Casimir inequalities for a spin-½ Heisenberg strip with five sites, one pentagon and one pendant spin per cell

Each cell n ∈ ℤ has spins aₙ, bₙ, cₙ, dₙ and fₙ of length ½ (ħ = 1), and

H = Σₙ [aₙ·bₙ + fₙ·aₙ₊₁ + aₙ·cₙ + cₙ·aₙ₊₁ + bₙ·fₙ + cₙ·dₙ].

Bound the ground-state energy per cell, e, in exact rationals by adding angular momenta.

Bounds and percentage ranges are rounded outwards (lower ends down, upper ends up), but a fraction's decimal after ≈ is rounded to the nearest. The gap and percentages come from the printed bounds.

Averaged over n, let x = ⟨aₙ·bₙ + fₙ·aₙ₊₁⟩/2, y = ⟨aₙ·cₙ + cₙ·aₙ₊₁⟩/2, z = ⟨bₙ·fₙ⟩ and u = ⟨cₙ·dₙ⟩, so that e = 2x + 2y + z + u. A block here is two groups of spins, with one coupling inside each and one between them. The pairs in a group of total length A add up to [A(A + 1) − Σs(s + 1)]/2, and groups of lengths A ≥ B have a scalar product in [−B(A + 1), AB]. A block's lowest level, averaged over its images under the lattice's symmetries, is a linear inequality on the means, and a linear program combines these.

Single bonds give x ≥ −3/4, y ≥ −3/4, z ≥ −3/4 and u ≥ −3/4, so e ≥ −3/2 − 3/2 − 3/4 − 3/4 = −9/2 = −4.5.

Blocks of three spins:
- a₂·(f₁ + b₂) ≥ −½×(1 + 1), so x ≥ −1/2 (the last optimum had −3/4).
- b₁·(a₁ + f₁) ≥ −½×(1 + 1), so x + z ≥ −1 (was −3/2).
- c₁·(a₁ + a₂) ≥ −½×(1 + 1), so y ≥ −1/2 (was −3/4).
- c₁·(a₁ + d₁) ≥ −½×(1 + 1), so y + u ≥ −1 (was −3/2).
Then e = x + (x + z) + y + (y + u) ≥ −1/2 − 1 − 1/2 − 1 = −3. An optimal point is x = −1/2, y = −1/2, z = −1/2, u = −1/2.

Blocks of four spins:
- c₁·(a₁ + d₁ + a₂) ≥ −½×(3/2 + 1), so 2y + u ≥ −5/4 (was −3/2).
Then e = x + (x + z) + (2y + u) ≥ −1/2 − 1 − 5/4 = −11/4 = −2.75. An optimal point is x = −1/2, y = −1/4, z = −1/2, u = −3/4. Such blocks of five or six gain nothing in x, y, z and u alone.

Bring in the uncoupled p = ⟨aₙ·dₙ + dₙ·aₙ₊₁⟩/2, q = ⟨aₙ·fₙ + bₙ·aₙ₊₁⟩/2 and r = ⟨aₙ·aₙ₊₁⟩, which must cancel in the end:
- (a₁ + b₁ + f₁)² ≥ 3/4 (spin ½ or more) puts its three pairs' sum at or above (3/4 − 3×3/4)/2, so x + z + q ≥ −3/4.
- With a₁ + b₁ of length 0 or 1, −2 a₂·(a₁ + b₁) + a₁·b₁ is at least 0 − 3/4 = −3/4 or −1 + 1/4 = −3/4, so x − 2q − 2r ≥ −3/4.
- With a₁ + d₁ + a₂ of length ½ or 3/2, 3 c₁·(a₁ + d₁ + a₂) + a₁·d₁ + a₁·a₂ + d₁·a₂ is at least −9/4 − 3/4 = −3 or −15/4 + 3/4 = −3, so 6y + 3u + 2p + r ≥ −3.
- With a₁ + a₂ of length 0 or 1, −2 d₁·(a₁ + a₂) + a₁·a₂ is at least 0 − 3/4 = −3/4 or −1 + 1/4 = −3/4, so −4p + r ≥ −3/4.
Then e = (3/4)x + (1/2)(x + z) + (1/2)(x + z + q) + (1/4)(x − 2q − 2r) + (1/3)(6y + 3u + 2p + r) + (1/6)(−4p + r) ≥ −3/8 − 1/2 − 3/8 − 3/16 − 1 − 1/8 = −41/16 = −2.5625. An optimal point is x = −1/2, y = −1/4, z = −1/2, u = −9/16, p = 5/32, q = 1/4, r = −1/8.

Bring in the uncoupled t = ⟨bₙ·dₙ + dₙ·fₙ⟩/2, which must cancel in the end:
- With a₁ + b₁ + f₁ + a₂ of length 0, 1 or 2, −2 d₁·(a₁ + b₁ + f₁ + a₂) + a₁·b₁ + a₁·f₁ + a₁·a₂ + b₁·f₁ + b₁·a₂ + f₁·a₂ is at least 0 − 3/2 = −3/2, −1 − 1/2 = −3/2 or −2 + 3/2 = −1/2, so 2x + z − 4p + 2q + r − 4t ≥ −3/2.
- With d₁ + f₁ of length 0 or 1, −2 a₁·(d₁ + f₁) + d₁·f₁ is at least 0 − 3/4 = −3/4 or −1 + 1/4 = −3/4, so −2p − 2q + t ≥ −3/4.
Then e = (3/4)x + (2/9)(x + z) + (1/18)(2x + z − 4p + 2q + r − 4t) + (13/18)(x + z + q) + (7/36)(x − 2q − 2r) + (1/3)(6y + 3u + 2p + r) + (2/9)(−2p − 2q + t) ≥ −3/8 − 2/9 − 1/12 − 13/24 − 7/48 − 1 − 1/6 = −365/144 ≈ −2.5347. An optimal point is x = −1/2, y = −1/4, z = −1/2, u = −77/144, p = 11/96, q = 1/4, r = −1/8, t = −1/48.

All two-group blocks of up to six among seven consecutive spins (ordered a₁, b₁, c₁, d₁, f₁, a₂, …), with 19 unknowns, give e ≥ −2.5088 from 14 inequalities, a separate certificate that is not printed. The uncoupled p, q, r and t were picked with hindsight, by trying subsets of the means in this program's certificate.

From above, take products of blocks in which two groups at full length are coupled to their least total spin. The projection theorem gives the moments, and a bond between blocks has their product. Periods of 1 and 2 cells were searched.
- Single spins, repeated every cell: point a₁, d₁, f₁ up and b₁, c₁ down. Then x = (−1/4 + 1/4)/2 = 0, y = −1/4, z = −1/4 and u = −1/4, so e ≤ −1.
- Pairs, repeated every two cells: couple a₁ with b₁ to a singlet, so that ⟨a₁·b₁⟩ = −3/4; likewise c₁ with d₁; likewise f₁ with a₂; likewise b₂ with f₂; likewise c₂ with d₂. Then x = (−2×3/4 + 2×0)/4 = −3/8, y = 0, z = (0 − 3/4)/2 = −3/8 and u = −3/4, so e ≤ −15/8 = −1.875.
- Up to five spins: nothing lower was found.

Numerically, locally translation-invariant density matrices on 11 spins certify e ≥ −2.256 (0.9 s for the best cluster tried), and a matrix-product state of bond dimension 32 certifies e ≤ −2.232 (1 s). The gap between the rational bounds −2.5088 (from all two-group blocks) and −15/8 is 0.634, about 28% of |e| ≈ 2.232. By the numerical bounds, the rational lower bound's own error is 39 to 44% of that gap.

The matrix-product state has x = −0.4014, y = −0.1644, z = −0.4300, u = −0.6712, p = 0.1263, q = 0.1427, r = −0.0718 and t = −0.0608 (uncertified). Its excess over −365/144 is the sum of each inequality's slack times its multiplier:

inequality | slack | multiplier | product
x ≥ −1/2 | 0.0986 | 3/4 | 0.0740
x + z ≥ −1 | 0.1686 | 2/9 | 0.0375
2x + z − 4p + 2q + r − 4t ≥ −3/2 | 0.2188 | 1/18 | 0.0122
x + z + q ≥ −3/4 | 0.0613 | 13/18 | 0.0443
x − 2q − 2r ≥ −3/4 | 0.2068 | 7/36 | 0.0402
6y + 3u + 2p + r ≥ −3 | 0.1808 | 1/3 | 0.0603
−2p − 2q + t ≥ −3/4 | 0.1512 | 2/9 | 0.0336

These products, from the rounded means, add up to 0.3021.

With coupling J on the u bonds, e = 2x + 2y + z + Ju. Keep to coupled pairs. Other blocks then matter too:
- a₂·(c₁ + f₁ + b₂ + c₂) ≥ −½×(2 + 1), so x + y ≥ −3/4.
- a₂·(c₁ + f₁ + c₂) ≥ −½×(3/2 + 1), so x + 2y ≥ −5/4.

J | optimal x, y, z, u | e ≥
0 to 1/2 | −1/4, −1/2, −3/4, −1/4 | −9/4 − (1/4)J
1/2 to 4 | −1/2, −1/4, −1/2, −3/4 | −2 − (3/4)J